Moment bounds for a ligand-centred triangle of ions of spin 1, 1/2 and 1/2, with an extra electron

The cluster has six orbitals and nine electrons, with model parameters in eV:
- ion A: orbitals d₁ and d₂ at ε = −3.8; U = 4, J = 0.6
- ions B and C: orbital d₁ at ε = −1; U = 4
- ligand L: orbitals x and y at ε = 0; no interaction
Each atom has Σ εᵢnᵢ + U Σ nᵢ↑nᵢ↓, plus Kanamori's (U − 5J/2)nᵢnⱼ − 2J Sᵢ·Sⱼ + J(c†ᵢ↑c†ᵢ↓cⱼ↓cⱼ↑ + h.c.) for each pair of its orbitals. The hopping −t Σσ (c†ᵢσ cⱼσ + h.c.) has t = 0.6 for A(d₁)–L(x); t = −0.3 for B(d₁)–L(x) and C(d₁)–L(x); t = 0.52 for B(d₁)–L(y); t = −0.52 for C(d₁)–L(y).

E(S) is this finite model's lowest energy with total spin S, measured from −4.4 eV, the rounded minimum without hopping. Do high-degree operators on single atoms or bilinears between atoms give the better lower bound?

Bounds are rounded outwards (lower ones down, upper ones up). Gaps and percentages come from the printed numbers, and those marked ≤ are rounded up.

Writing n(s) for n electrons with spin s, the interacting atoms have these lowest energies at and near their fillings:
- A: 1(1/2) at −3.8; 2(0) at −4.2; 2(1) at −5.4; 3(1/2) at −2.4
- B and C: 0(0) at 0; 1(1/2) at −1; 2(0) at 2

Without hopping, a lowest state has 2(1) on A, 1(1/2) on B, 2(0) on C and 4(0) on L, at −5.4 − 1 + 2. With it, numerical eigenvectors give E(1/2) ≤ −0.3081 and E(3/2) ≤ −0.3408. For certified lower bounds we minimize ⟨H⟩ over symmetric moments that make ⟨X†Y⟩ positive semidefinite for X and Y in one list for the whole cluster, in a state annihilated by Σnᵢ − 9, by the total Sᶻ − S and S⁺, and by operators that lead to an impossible sector. The list always has 1, c, c† and the bilinears within each atom.

One route adds the bilinears between atoms, which gives the D, Q and G conditions. The other makes each interacting atom's density matrix positive, and adds the spin-½ parts of its cubic operators c†cc and quintic ones c†c†ccc, with adjoints, in which just one orbital, a hopping one, appears an odd number of times. For example, with A's orbitals numbered in order, the commutator of c₁↑ with that atom's energy is −3.8c₁↑ + 4n₁↓c₁↑ + 2.2n₂↑c₁↑ + 2.8n₂↓c₁↑ − 0.6S⁻₂c₁↓ + 0.6c†₁↓c₂↓c₂↑. Spin dressing adds Sᶻc↑ + S⁻c↓, with an ion's spin and another atom's hopping electron.

constraints | moments for each S | seconds | E(1/2) ≥ | E(3/2) ≥ | gap/|E(1/2)|
atomic density matrices | 169, 169 | 0.3 | −0.512 | −0.3409 | 66%
those + cubic | 235, 235 | 0.7 | −0.4071 | −0.3409 | 32%
those + cubic + quintic | 283, 283 | 0.7 | −0.3885 | −0.3409 | 26%
DQG | 578, 578 | 2.0 | −0.533 | −0.3409 | 73%
DQG + atomic density matrices | 583, 583 | 4.2 | −0.3491 | −0.3409 | 13%
both routes | 649, 649 | 7.6 | −0.3366 | −0.3409 | 9.3%
both + spin dressing | 945, 945 | 15 | −0.3211 | −0.3409 | 4.2%

For the doublet, which hopping takes down to −0.308 eV, DQG leaves 2.8 times the gap that the atomic route does. The trial states put the doublet 32.7 meV above the quartet, and the table proves at least 19.7 meV. These are some uncertified optimal moments for S = 1/2, each rounded on its own, where a hop is Σσ (c†c + h.c.).

mean of | first row | with cubic | DQG | last row | trial state, symmetrized
electrons in A(d₁) | 1.000 | 1.185 | 1.266 | 1.161 | 1.254
electrons in A(d₂) | 2.000 | 1.472 | 1.260 | 1.487 | 1.000
electrons in B(d₁) | 1.077 | 1.235 | 1.276 | 1.224 | 1.420
electrons in C(d₁) | 1.077 | 1.235 | 1.276 | 1.224 | 1.420
electrons in L(x) | 1.919 | 1.940 | 1.971 | 1.958 | 1.957
electrons in L(y) | 1.927 | 1.932 | 1.950 | 1.945 | 1.949
spin squared on A | 0.750 | 1.178 | 1.287 | 1.189 | 1.682
spin squared on B | 0.693 | 0.574 | 0.542 | 0.581 | 0.435
spin squared on C | 0.693 | 0.574 | 0.542 | 0.581 | 0.435
hop A(d₁)–L(x) | 0.567 | 0.435 | 0.232 | 0.323 | 0.345
hop B(d₁)–L(x) | −0.283 | −0.186 | −0.129 | −0.147 | −0.100
hop B(d₁)–L(y) | 0.443 | 0.402 | 0.296 | 0.330 | 0.311
hop C(d₁)–L(x) | −0.283 | −0.186 | −0.129 | −0.147 | −0.100
spin product of A and B | −0.264 | −0.274 | −0.261 | −0.328 | −0.470

Scaling every hopping changes the comparison as follows, leaving out S = 3/2 (within 1 meV throughout).

S | factor | E(S) ≤ | with cubic | gap | DQG | gap
1/2 | 0.25 | −0.0200 | −0.0262 | 31% | −0.291 | 1355%
1/2 | 0.5 | −0.0796 | −0.1040 | 31% | −0.338 | 325%
1/2 | 2 | −1.2159 | −1.476 | 21% | −1.2939 | 6.4%
1/2 | 4 | −4.44802 | −4.655 | 4.7% | −4.44807 | ≤0.01%